Local energies of the spin-(3/2, ½) Ising–Heisenberg sawtooth chain with single-ion anisotropy

Each cell n ∈ ℤ has spins aₙ and bₙ of lengths 3/2 and ½ (ħ = 1), and

H = Σₙ [−aₙ·bₙ − bₙ·aₙ₊₁ + 2 aᶻₙaᶻₙ₊₁ + (aᶻₙ)²].

Bound the ground-state energy per cell, e, by Barta's inequality with Jastrow functions.

Bounds are rounded outwards (lower ones down, upper ones and ⟨H⟩ up). Gaps come from the printed bounds.

No off-diagonal element in the z basis is positive. The ground state is then nonnegative, so for any ψ > 0, e is an average of the local energy Hψ/ψ per cell over configurations, and at least its minimum. For spins of length s and z component m, put ψ = φ Π √binomial(2s, s + m). A step from m to m ± 1 then contributes s ∓ m in place of a square root. A pattern lists the sites in the order a₁, b₁, a₂, … and repeats. Single and double arrows are m = ±½ and ±3/2.

For φ = 1 the local energy is 5.25 on ⇑↑, −0.75 on ↑↑, 1.25 on ⇑↑↑↑, −1.75 on ⇑↑↓↑ and −3.75 on ⇑↑⇓↑, and a search of all patterns finds nothing lower than −3.75.

For φ = Πₙ u^((aᶻₙ)²), lowering aᶻₙ and raising bᶻₙ multiplies φ by u^(−2aᶻₙ + 1); lowering bᶻₙ and raising aᶻₙ₊₁, by u^(2aᶻₙ₊₁ + 1) (with the values before the move).

pattern | local energy | at u = 5/3
⇑↑ | 5.25 | 5.2500
⇑↓ | 8.25 − 3u⁻² | 7.1700
↑↑ | 0.25 − u² | −2.5278
↑↓ | −0.75 | −0.7500
⇑↑⇓↑ | −2.25 − 1.5u⁻² | −2.7900
↑↑↓↑ | −1.25 − 0.5u² | −2.6389

Each piece of the local energy depends on at most three consecutive spins, so a configuration is a path through overlapping words, and the lowest is a cycle. The table shows a few, including the lowest from a search of them all, the pattern ⇑↑⇓↑, so e ≥ −2.79.

A matrix-product state of bond dimension 32 gives e ≤ −2.5070. Each row below optimizes one factor for every product of z components of its type and of even degree. Distances count places in the order above. The factors printed above were simplified, so a row of the same type can do better. A gap is the distance to −2.5070 as a fraction of that bound's depth below the infinite-temperature energy of 1.25.

products | factors | e ≥ | gap | some lowest patterns | ⟨H⟩ in ψ | time
one site | 1 | −2.75001 | 6.5% | ↓↓, ⇑↑⇓↑, ⇑↑⇓↓ | 0.75001 | 0.01 s
pairs, distance ≤ 1 | 3 | −2.75001 | 6.5% | ↓↓, ⇑↑⇓↑, ⇑↑⇓↓ | 0.75001 | 0.01 s
pairs, distance ≤ 2 | 5 | −2.573 | 1.8% | ⇑↑⇓↓, ⇑↓↓↓, ⇑↓⇓↑ | −2.019 | 0.04 s
pairs, distance ≤ 3 | 7 | −2.538 | 0.83% | ⇑↑⇓↓, ⇑↓⇓↑, ⇑↑↓↓↑↓↓↑ | −2.315 | 0.07 s
pairs, distance ≤ 4 | 9 | −2.535 | 0.75% | ⇑↑⇓↓, ⇑↓⇓↑, ⇑↑↓↓↑↑⇓↑ | not computed | 0.7 s
degree ≤ 4, distance ≤ 2 | 13 | −2.564 | 1.5% | ⇑↓, ↓↑, ⇓↑ | −2.270 | 0.2 s
degree ≤ 4, distance ≤ 3 | 25 | −2.520 | 0.35% | ↑↓, ↓↑, ⇑↑⇓↓ | −2.349 | 2 s

So local energies and that state give −2.520 ≤ e ≤ −2.5070. The lower bound comes from the optimized factors of the row “degree ≤ 4, distance ≤ 3”, by a separate certificate that is not printed. For comparison, locally translation-invariant density matrices on six spins give e ≥ −2.5170 (0.5 s), a gap of 0.0100, which is 1.3 times narrower than the 0.0130 of local energies. Altogether, with those density matrices, −2.5170 ≤ e ≤ −2.5070.